A sum of squares for the Ising model in a tilted field on an infinite chain of period two

Each site has a spin ½ with Pauli matrices X, Y, Z, and a string is a product of these. H is the sum of h over all shifts of the site numbers by multiples of 2. Enclose the ground-state energy per cell, e₀, for
  (a) h = Z₁Z₂ + Z₂Z₃ − 5X₁ − 5X₂ − 2Z₁ − 2Z₂
  (b) h = Z₁Z₂ − 2Z₂Z₃ − X₁ − X₂ − Z₁ − 2Z₂
  (c) h = 3Z₁Z₂ + Z₂Z₃ − 5X₁ − X₂ − Z₁ − Z₂

Bounds are rounded outwards (lower ones down, upper ones up). Unless stated otherwise, percentages come from the rounded numbers as printed.

(a) Giving each term its own lowest eigenvalue, e₀ ≥ −16. The aim is to write the energy as a constant plus squares A†A, whose means cannot be negative. H is unchanged by shifts. Average the ground state over them, and write ≃ between operators that then have equal means. In A†A, two strings with real coefficients leave a cross term only if they commute, and a relative factor i reverses that. Take
  A₁ = 4 − 4X₂ − iY₂
    A₁†A₁ = 33 − 32X₂ − 8Z₂
  A₂ = 5 + Z₂Z₃ + Z₃Z₄ − 5X₃ − 2Z₃
    A₂² = 56 + 10Z₂Z₃ + 10Z₃Z₄ − 50X₃ − 20Z₃ + 2Z₂Z₄ − 4Z₂ − 4Z₄ ≃ 56 + 10Z₂Z₃ + 10Z₁Z₂ − 50X₁ − 20Z₁ + 2Z₂Z₄ − 8Z₂
Let W = 3A₁†A₁ + 2A₂², and compare it with the energy term by term:
operator | coefficient in W | in 20h
Z₁Z₂ | 2·10 = 20 | 20
Z₂Z₃ | 2·10 = 20 | 20
X₁ | 2·(−50) = −100 | −100
X₂ | 3·(−32) = −96 | −100
Z₁ | 2·(−20) = −40 | −40
Z₂ | 3·(−8) + 2·(−8) = −40 | −40
Z₂Z₄ | 2·2 = 4 | 0
1 | 3·33 + 2·56 = 211 | 0
So 20h ≃ W − 211 − 4X₂ − 4Z₂Z₄. As ⟨W⟩ ≥ 0 and no string's mean exceeds 1 in size, e₀ ≥ (−211 − 4 − 4)/20 = −10.95.

For an upper bound, take the state (unnormalized, with Z = 1 on ↑), repeated every two sites:
  4|↑↑⟩ + 3|↑↓⟩ + 3|↓↑⟩ + 2|↓↓⟩ on sites 2 and 3, with ⟨X₂⟩ = ⟨X₃⟩ = 18/19, ⟨Z₂⟩ = ⟨Z₃⟩ = 6/19, ⟨Z₂Z₃⟩ = 1/19
A term's mean is the product of its parts' means in the blocks. This gives ⟨h⟩ = (6/19)·(6/19) + 1/19 − 5·(18/19) − 5·(18/19) − 2·(6/19) − 2·(6/19) = −3821/361 ≤ −10.5844.

Hence −10.95 ≤ e₀ ≤ −10.5844, a gap of 3.5% of the trial energy's depth below the spectrum's mean (at 0). A ring of 12 sites gives −10.644 (uncertified). Of the unrounded lower bound's slack in that ring, in shares rounded to add up, the squares in turn hold 14%, 23%, and the leftover terms 63%.

(b) Term by term, e₀ ≥ −8. Average as before. Take
  A₁ = 3 − 2X₂ − 3Z₂ + 3iY₃ − 3iZ₂Y₃
    A₁†A₁ = 40 − 12X₂ − 36Z₂ + 12Y₂Y₃
  A₂ = 6Z₂ − 6Z₃ − 2iY₂ + 3iY₃
    A₂†A₂ = 85 − 72Z₂Z₃ − 24X₂ − 36X₃ − 12Y₂Y₃ ≃ 85 − 72Z₂Z₃ − 24X₂ − 36X₁ − 12Y₂Y₃
  A₃ = 1 + Z₁Z₂ − Z₁ − Z₂
    A₃² = 4 + 4Z₁Z₂ − 4Z₁ − 4Z₂
Let W = A₁†A₁ + A₂†A₂ + 9A₃²:
operator | in W | in 36h
Z₁Z₂ | 9·4 = 36 | 36
Z₂Z₃ | −72 | −72
X₁ | −36 | −36
X₂ | −12 − 24 = −36 | −36
Z₁ | 9·(−4) = −36 | −36
Z₂ | −36 + 9·(−4) = −72 | −72
Y₂Y₃ | 12 − 12 = 0 | 0
1 | 40 + 85 + 9·4 = 161 | 0
So 36h ≃ W − 161. As ⟨W⟩ ≥ 0, e₀ ≥ −161/36 ≥ −4.4723.

For an upper bound, take the state, repeated every two sites:
  7|↑↑⟩ + 2|↑↓⟩ + |↓↑⟩ + |↓↓⟩ on sites 2 and 3, with ⟨X₂⟩ = 18/55, ⟨Z₂⟩ = 51/55, ⟨X₃⟩ = 6/11, ⟨Z₃⟩ = ⟨Z₂Z₃⟩ = 9/11
This gives ⟨h⟩ = (9/11)·(51/55) − 2·(9/11) − 6/11 − 18/55 − 9/11 − 2·(51/55) = −2676/605 ≤ −4.4231.

Hence −4.4723 ≤ e₀ ≤ −4.4231, a gap of 1.1% of the trial energy's depth below the spectrum's mean (at 0). A ring of 12 sites gives −4.438. The squares hold 47%, 33%, 20%.

(c) Term by term, e₀ ≥ −12. Average as before. Take
  A₁ = 8 + 3Z₃Z₄ − 5X₃ − X₄ − Z₄ − iY₃ + iZ₂Y₃
    A₁†A₁ = 102 + 48Z₃Z₄ − 80X₃ − 16X₄ − 16Z₄ − 16Z₃ + 4X₃Z₄ + 6Z₂X₃Z₄ + 10X₃X₄ + 10Z₂Z₃ − 2Z₂ ≃ 102 + 48Z₁Z₂ − 80X₁ − 16X₂ − 18Z₂ − 16Z₁ + 4X₁Z₂ + 6Z₂X₃Z₄ + 10X₁X₂ + 10Z₂Z₃
  A₂ = 9X₃ − 8X₄ − 3Z₄ − 5iZ₂Y₃ − 5Z₂Z₄
    A₂†A₂ = 204 − 144X₃X₄ − 54X₃Z₄ + 90Z₂Z₃ − 90Z₂X₃Z₄ + 30Z₂ ≃ 204 − 144X₁X₂ − 54X₁Z₂ + 90Z₂Z₃ − 90Z₂X₃Z₄ + 30Z₂
Let W = 15A₁†A₁ + A₂†A₂:
operator | in W | in 240h
Z₁Z₂ | 15·48 = 720 | 720
Z₂Z₃ | 15·10 + 90 = 240 | 240
X₁ | 15·(−80) = −1200 | −1200
X₂ | 15·(−16) = −240 | −240
Z₁ | 15·(−16) = −240 | −240
Z₂ | 15·(−18) + 30 = −240 | −240
X₁Z₂ | 15·4 − 54 = 6 | 0
Z₂X₃Z₄ | 15·6 − 90 = 0 | 0
X₁X₂ | 15·10 − 144 = 6 | 0
1 | 15·102 + 204 = 1734 | 0
So 240h ≃ W − 1734 − 6X₁Z₂ − 6X₁X₂. Thus e₀ ≥ (−1734 − 6 − 6)/240 = −7.275.

For an upper bound, take the state, repeated every two sites:
  3|↑↑⟩ + |↑↓⟩ + 5|↓↑⟩ + |↓↓⟩ on sites 1 and 2, with ⟨X₁⟩ = ⟨Z₂⟩ = 8/9, ⟨Z₁⟩ = ⟨Z₁Z₂⟩ = −4/9, ⟨X₂⟩ = 4/9
This gives ⟨h⟩ = 3·(−4/9) + (8/9)·(−4/9) − 5·(8/9) − 4/9 + 4/9 − 8/9 = −572/81 ≤ −7.0617.

Hence −7.275 ≤ e₀ ≤ −7.0617, a gap of 3.0% of the trial energy's depth below the spectrum's mean (at 0). A ring of 12 sites gives −7.112. The squares hold 32%, 57%, and the leftover terms 11%.